Bose–Hubbard model on the honeycomb lattice with second neighbours at filling 3/4

Each site of the infinite honeycomb lattice with second neighbours (short bonds to first and long bonds to second neighbours) holds any number of bosons, n = b†b. A site has 3 short bonds and 6 long bonds.
H = −Σ_short K_ij − ½ Σ_long K_ij + Σ u_i, with K_ij = b_i†b_j + h.c. and u = 15n(n − 1).
Bound e, the lowest energy per site at mean density ⟨n⟩ = 3/4.

Bounds and percentage ranges are rounded outwards (lower ends down, upper ends up). Gaps and other percentages come from the printed numbers.

Anderson's bound writes H as a sum of overlapping cluster Hamiltonians h, each at least its lowest level. A chemical potential handles the density: replacing u by v = u − 1.8n shifts e by −1.35. Each h conserves N = Σ n, so small N can be diagonalized (levels at or near the minimum are rounded down, to certified floors). For the tail of large N, h is bounded by a sum of one-site floors, since ±K_ij ≤ n_i + n_j.
A short bond has h = −K₁₂ + (1/6)(v₁ + v₂). On |1, 1⟩, |2, 0⟩ (symmetrized) it is [−0.6, −2; −2, 4.4]. For N = 0…2 the lowest levels are 0, −1.3, −1.3016. For whole n the floor is 2.5n² − 3.8n ≥ 3n − 4.3 on each end, so h ≥ 3N − 8.6, which is at least 0.4 from N = 3 on.
A long bond has 1/2 times the h of a short bond.
So e ≥ 1.35 + 3/2 × (−1.3016) + 3 × (−0.6508) ≥ −2.555.

For the star of bonds around a site, let h be 0.52u − 1.26n at the centre, plus the mean of 0.25u − 0.49n − 1.5K over its 3 short neighbours, plus the mean of 0.23u − 0.48n − 1.5K over its 6 long neighbours. For N = 0…11 the lowest levels are 0, −1.898, −2.473, −2.869, −3.156, −3.364, −3.504, −3.5785, −3.5791, −3.482, −3.214, −2.478, and none is below −1.605 from there to N = 15. For whole n the floor is 7.8n² − 12.06n ≥ n − 5.26 on the centre, 1.25n² − (287/150)n ≥ n − 499/300 on each of 3 tips and 0.575n² − 0.905n ≥ n − 1.51 on each of 6 tips, so h ≥ N − 19.31, which is at least −3.31 from N = 16 on. The stars add up to H with u replaced by u − 2.23n, so e ≥ 1.6725 − 3.5791 ≥ −1.907.

Trial states bound e from above. The best Gutzwiller product of one-site states that was found has probabilities P(0), P(1), … ≈ 0.272, 0.707, 0.021, <0.001, … with |⟨b⟩| = 0.61. From its unrounded amplitudes, on-site energy 0.653 and hopping −2.2688 give e ≤ −1.615. Products of clusters of 2 sites, holding 1/3 of the short bonds, give −1.635. Those of 3 sites, holding 4/9 of the short bonds and 1/9 of the long bonds, give −1.647. Those of 4 sites, holding 1/2 of the short bonds and 1/4 of the long bonds, give −1.657.

In the table, a cluster's bonds first have equal weights within a class, each with its share of its ends. Then each u, n and bond gets its own weight. The chemical potential is optimized for every entry. Sectors up to the listed N are certified one by one, on symmetric states, which hold the lowest level by Perron–Frobenius. A 4-clique is four mutually bonded sites. Gaps from the reweighted bounds to −1.657 are relative to T = 2.31, the size of the hopping energy in the cluster product.
clusters | sites | N ≤ | states in the largest sector | e ≥ (equal) | e ≥ (reweighted) | gap | seconds
bonds | 2, 2 | 24 | 13 | −2.553 | −2.553 | 39% | 0.2
triangles | 3, 3, 3 | 6 | 16 | −2.356 | −2.339 | 30% | 0.2
4-cliques | 4 | 7 | 31 | −2.281 | −2.281 | 27% | 0.07
stars | 10 | 15 | 6156 | −1.910 | −1.907 | 11% | 2

Once averaged over the lattice's symmetries, a state has the same ⟨n⟩, ⟨u⟩ and ⟨K⟩ throughout each class, and reweighting exploits that. The optimum of the equally weighted stars has these uncertified averages:
part | averages | its best share of the class's u or K
α: 1 site of degree 9 | ⟨n⟩ = 0.73, ⟨u⟩ = 0.634 | 0.52
β: 3 sites of degree 1 | ⟨n⟩ = 0.76, ⟨u⟩ = 0.642 | 0.25
γ: 6 sites of degree 1 | ⟨n⟩ = 0.77, ⟨u⟩ = 0.601 | 0.23
3 short bonds α–β | ⟨K⟩ = 0.88 | 1.00
6 long bonds α–γ | ⟨K⟩ = 0.81 | 1.00
After reweighting, ⟨u⟩ = 0.628 on sites, ⟨K⟩ = 0.88 on short bonds and ⟨K⟩ = 0.81 on long bonds. Leaving the weights of n or of u unoptimized gives −1.910 or −1.908. With all weights free, also making equivalent sites agree on every P(n) up to n = 4 adds nothing visible. At the reweighted optimum (−1.907) the 10-site cluster has N = 7 and 8 with weights 0.50 and 0.50, and P(n) ≈ 0.271, 0.708, 0.021, <0.001, … on a site of degree 9, against 0.272, 0.707, 0.021, <0.001, … in the cluster product. Thus −1.907 ≤ e ≤ −1.657, and the Gutzwiller bound is too high by 1.8% to 13% of T.

With the hopping scaled by s, using reweighted stars:
s | e ≥ | Gutzwiller e ≤ | its largest |⟨b⟩|
1/4 | −0.359 | −0.304 | 0.47
1/2 | −0.798 | −0.664 | 0.51
3/4 | −1.313 | −1.096 | 0.56
5/4 | −2.580 | −2.230 | 0.66
3/2 | −3.326 | −2.932 | 0.70
2 | −4.997 | −4.540 | 0.76
As e is concave in s, the true hopping energy at s = 1 is at least (−3.326 + 1.657)/0.5 = −3.338 and at most (−1.657 + 0.359)/0.75 < −1.730.